Nine strictly correlated electrons in a dome-shaped dot

In the continuous plane, nine electrons have a density ρ ∝ (1 − r²/4) for r < 2. Pairs at distance d repel with w = 1/√(d² + 0.25). V is the least mean repulsion of any plan, a joint distribution of the 9 positions with density ρ.

Bounds on V are rounded outwards (lower ones down, upper ones up), and percentages come from the printed numbers.

A first bound uses only ∫r²ρ = 9·(4/3) = 12. As Σ_{i<j} d² = 9Σ|r_i|² − |Σr_i|², the mean d² of the 36 pairs is at most (1/4)·12 = 3, and since w is falling and convex in d², V is at least 36 times w at that d²: V ≥ 19.9.

Upper bounds. The mean number N(r) within r is 1, 2, … at r = 0.478, 0.687, 0.857, 1.01, 1.15, 1.30, 1.45, 1.63. Cut ρ into 1800 thin annuli of equal weight, deal them into 200 equally likely configurations, optimize each one's angles and rotate it at random. Placing electrons at N(r) = t, 1 + t, 2 + t, … for 0 < t < 1 gives V ≤ 23.6702, the zigzag t, 2 − t, 2 + t, 4 − t, 4 + t, … gives 23.6176, and annealing the deal gives 23.6070 (6 s).

Lower bounds. Suppose w ≥ g = u(r) + u(r′) + Σ_{l≤L} K_l(r, r′) cos lθ at all radii and mutual angles θ, where each kernel K_l is positive semidefinite. Summed over all pairs and self-pairs, its term is a sum of squared multipole moments, which average at least those of ρ (zero for l > 0). So V ≥ 8∫ρu + ½∬ρρK₀ − ½Σ∫ρK_l(r, r). A semidefinite program finds g in 18 radial splines, and interval arithmetic checks it everywhere, lowering it slightly where needed. Gaps to the best plan are relative to its repulsion:
L | unknowns | V ≥ | gap | time | g at r = r′ = 1.1
0 | 171 | 17.7018 | 25% | 5 s | 0.443
1 | 342 | 21.8842 | 7.3% | 6 s | 0.608 + 0.227 cos θ
2 | 513 | 23.1202 | 2.1% | 7 s | 0.691 + 0.339 cos θ + 0.092 cos 2θ
3 | 684 | 23.4943 | 0.48% | 9 s | 0.735 + 0.402 cos θ + 0.140 cos 2θ + 0.039 cos 3θ
4 | 855 | 23.5839 | 0.098% | 8 s | 0.758 + 0.437 cos θ + 0.167 cos 2θ + 0.059 cos 3θ + 0.014 cos 4θ
6 | 1197 | 23.5946 | 0.053% | 11 s | 0.768 + 0.453 cos θ + 0.179 cos 2θ + 0.069 cos 3θ + 0.022 cos 4θ + 0.004 cos 5θ
8 | 1539 | 23.5949 | 0.051% | 15 s | 0.768 + 0.453 cos θ + 0.179 cos 2θ + 0.069 cos 3θ + 0.022 cos 4θ + 0.004 cos 5θ
Terms of g under 0.0005 in size are left out.

So 23.5949 ≤ V ≤ 23.6070. What follows is uncertified.

The bound's derivative approximates the Kantorovich potential v = δV/δρ; a trap −v would balance the repulsion. The last three columns are averages over the best plan, for an electron at r and for the count within r:
r | N(r) | ρ | v − v(1.8) | outward force | distance to nearest neighbour | count's variance
0.21 | 0.20 | 1.4 | 2.99 | 0.48 | 0.84 | 0.16
0.37 | 0.61 | 1.4 | 2.87 | 0.94 | 0.86 | 0.24
0.58 | 1.45 | 1.3 | 2.62 | 1.4 | 0.89 | 0.30
0.75 | 2.35 | 1.2 | 2.34 | 1.8 | 0.91 | 0.57
0.89 | 3.21 | 1.1 | 2.05 | 2.1 | 0.87 | 0.17
1 | 3.94 | 1.1 | 1.81 | 2.4 | 0.86 | 0.62
1.1 | 4.62 | 1.0 | 1.57 | 2.4 | 0.93 | 0.27
1.3 | 6.00 | 0.83 | 1.08 | 2.4 | 0.98 | 0.43
1.4 | 6.66 | 0.73 | 0.848 | 2.3 | 1.0 | 0.30
1.5 | 7.28 | 0.63 | 0.620 | 2.2 | 1.0 | 0.23
1.7 | 8.31 | 0.40 | 0.197 | 2.0 | 1.1 | 0.34
1.8 | 8.68 | 0.27 | 0 | 1.9 | 1.2 | 0.28

How closely the rounded series for g follow w at r = r′ = 1.1 (rounded and not yet lowered, they can slightly exceed it):
θ | w | L = 1 | L = 2 | L = 4 | L = 8
15° | 1.734 | 0.827 | 1.098 | 1.373 | 1.421
30° | 1.320 | 0.805 | 1.031 | 1.213 | 1.235
45° | 1.021 | 0.769 | 0.931 | 1.011 | 1.015
60° | 0.828 | 0.722 | 0.815 | 0.827 | 0.827
75° | 0.700 | 0.667 | 0.699 | 0.692 | 0.696
90° | 0.612 | 0.608 | 0.599 | 0.605 | 0.611
105° | 0.551 | 0.549 | 0.524 | 0.549 | 0.552
120° | 0.508 | 0.495 | 0.476 | 0.508 | 0.508
150° | 0.458 | 0.411 | 0.443 | 0.456 | 0.458
180° | 0.443 | 0.381 | 0.444 | 0.443 | 0.443

Each program's dual is a relaxed pair distribution. In any plan 9 + 2⟨Σ_{i<j} cos lθ⟩ is a mean square, but these distributions need to keep it nonnegative only for l ≤ L:
l | L = 1 | L = 2 | L = 4 | L = 8 | plan
1 | 0.4 | 0.1 | 0.1 | 0.1 | 0.1
2 | −57 | 1.6 | 0.8 | 0.6 | 0.3
3 | 33 | −46 | 3 | 4 | 5
4 | 62 | 38 | 0.8 | 0.8 | 0.5
5 | −25 | 12 | −16 | 0.8 | 0.6
6 | −27 | 44 | 49 | 25 | 34

Some of the plan's configurations, as radii and angles from the outermost, with their repulsion before rounding:
1.7 at 0°, 1.5 at 166°, 1.4 at 81°, 1.3 at 266°, 0.95 at 214°, 0.90 at 318°, 0.79 at 124°, 0.78 at 36°, 0.15 at 247°: repulsion 23.6
1.6 at 0°, 1.6 at 75°, 1.3 at 163°, 1.3 at 271°, 1.1 at 217°, 0.85 at 319°, 0.83 at 115°, 0.69 at 37°, 0.26 at 218°: repulsion 23.8
1.8 at 0°, 1.5 at 145°, 1.4 at 255°, 1.3 at 75°, 1.0 at 198°, 0.98 at 312°, 0.73 at 24°, 0.60 at 120°, 0.34 at 254°: repulsion 23.6
1.9 at 0°, 1.4 at 94°, 1.3 at 274°, 1.2 at 212°, 1.2 at 157°, 0.89 at 39°, 0.84 at 328°, 0.47 at 111°, 0.40 at 246°: repulsion 23.6
1.7 at 0°, 1.5 at 126°, 1.4 at 241°, 1.2 at 63°, 1.1 at 301°, 1.1 at 183°, 0.62 at 5°, 0.53 at 117°, 0.45 at 246°: repulsion 23.6